Quantum Max Cut on a graph with 7 vertices and 11 edges

On 7 qubits, hᵢⱼ = (1 − SWAPᵢⱼ)/2 projects on a singlet. Bound the top eigenvalue λ of Σ hᵢⱼ over the 11 edges 1–2, 1–4, 2–3, 2–5, 3–4, 3–5, 3–7, 4–5, 4–7, 5–6, 6–7.

Bounds are rounded outwards (lower ones down, upper ones up). Percentages come from the printed bounds, and the share of λ that the matching achieves is rounded down.

Any state's score bounds λ from below. A maximum cut, {1,3,5,7} | {2,4,6}, misses 3–5, 3–7, and scores 9/2 as a product state. Singlets on the matching 1–4, 3–7, 5–6 leave 1/4 on the other edges, and score 3 + 8/4 = 5.

From above, a star of d edges has Σh ≤ (d+1)/2, so the positive parts of 2⟨h⟩ − 1 form a fractional matching. Its dual, yᵢ + yⱼ ≥ 1 with y = 1/2 on every vertex, gives λ ≤ (11 + 3.5)/2 = 7.25.

Squares of Hermitian operators are nonnegative, and expand by h² = h and {hᵢⱼ, hᵢₖ} = (hᵢⱼ + hᵢₖ − hⱼₖ)/2. Images are under (1 6)(2 7)(4 5).
  (3 − 2(h₁₂ + h₁₄))² = 9 − 6(h₁₂ + h₁₄) − 2h₂₄, weight 29, 2 images
  (5 − 3(h₁₂ + h₂₃) − 2h₂₅)² = 25 − 13.5(h₁₂ + h₂₃) − 10h₂₅ − 4.5h₁₃ − 3(h₁₅ + h₃₅), weight 11, 2 images
  (2 − (h₂₃ + h₃₄ + h₃₅ + h₃₇))² = 4 − 1.5(h₂₃ + h₃₄ + h₃₅ + h₃₇) − 0.5(h₂₄ + h₂₅ + h₂₇ + h₄₅ + h₄₇ + h₅₇), weight 52
  (6 − 3(h₁₄ + h₄₅) − 2(h₃₄ + h₄₇))² = 36 − 16.5(h₁₄ + h₄₅) − 12(h₃₄ + h₄₇) − 3(h₁₃ + h₁₇ + h₃₅ + h₅₇) − 4.5h₁₅ − 2h₃₇, weight 9, 2 images
  (3 − 2(h₂₃ + h₂₅ + h₃₅))² = 9 − 6(h₂₃ + h₂₅ + h₃₅), weight 13, 2 images
The weighted sum is ≥ 0, with constant 2×29×9 + 2×11×25 + 52×4 + 2×9×36 + 2×13×9 = 2162. Dropping non-edges, each coefficient of −h should reach 323:
  1–2, 6–7: 29×6 + 11×13.5 = 322.5, short by 0.5 each
  1–4, 5–6: 29×6 + 9×16.5 = 322.5, short by 0.5 each
  2–3, 3–7: 11×13.5 + 52×1.5 + 9×2 + 13×6 = 322.5, short by 0.5 each
  2–5, 4–7: 11×10 + 52×0.5 + 9×12 + 13×6 = 322, short by 1 each
  3–4, 3–5: 11×3 + 52×1.5 + 9×12 + 9×3 + 13×6 = 324
  4–5: 52×0.5 + 2×9×16.5 = 323
Since h ≤ 1, λ ≤ (2162 + 5)/323 < 6.7090.

Diagonalization certifies 6.09329 ≤ λ ≤ 6.09330. Measured from the lower end, the stars are 19% off and these squares 10%. At level k of a hierarchy, a semidefinite program finds the best sum of squares of degree-k polynomials in Paulis or swaps:
  Pauli level 1 (12 moments): λ ≤ 8.5762, 41% off
  swap level 1 (69 moments): λ ≤ 6.2944, 3.3% off
  Pauli level 2 (69 moments): λ ≤ 6.2093, 1.9% off
  swap level 2 (125 moments, 0.9 s): λ ≤ 6.09330, <0.001% off

Uncertified ⟨h⟩ at swap level 1 (in brackets, the top eigenstate), for one edge of each symmetry class: 0.75 (0.78) on 1–2, 0.69 (0.59) on 1–4, 0.56 (0.44) on 2–3, 0.45 (0.59) on 2–5, 0.37 (0.29) on 3–4, 0.64 (0.71) on 4–5. The relaxation puts 7.754 on the 21 pairs within {1…7}, where a total spin ≥ 1/2 allows (7 − 1)(7 + 3)/8 = 7.5. That constraint alone gives 6.1498, closing 72% of the gap.

Total spin 7/2 scores 0. For each lower total spin S, the top eigenvalue, and its bound from swap level 1 with ⟨hS²⟩ = S(S+1)⟨h⟩ imposed:
  S = 5/2, irrep [6,1], dimension 7 − 1 = 6: x/2 ≈ 2.933, where x³ − 10x² + 28x − 22 = 0; bound 2.934
  S = 3/2, irrep [5,2], dimension 21 − 7 = 14: 4.870; bound 4.939
  S = 1/2, irrep [4,3], dimension 35 − 21 = 14: 6.093; bound 6.130
Only S = 1/2 has a bound reaching λ.

By the printed squares alone, the matching achieves 5/6.7090 ≥ 74.5% of λ.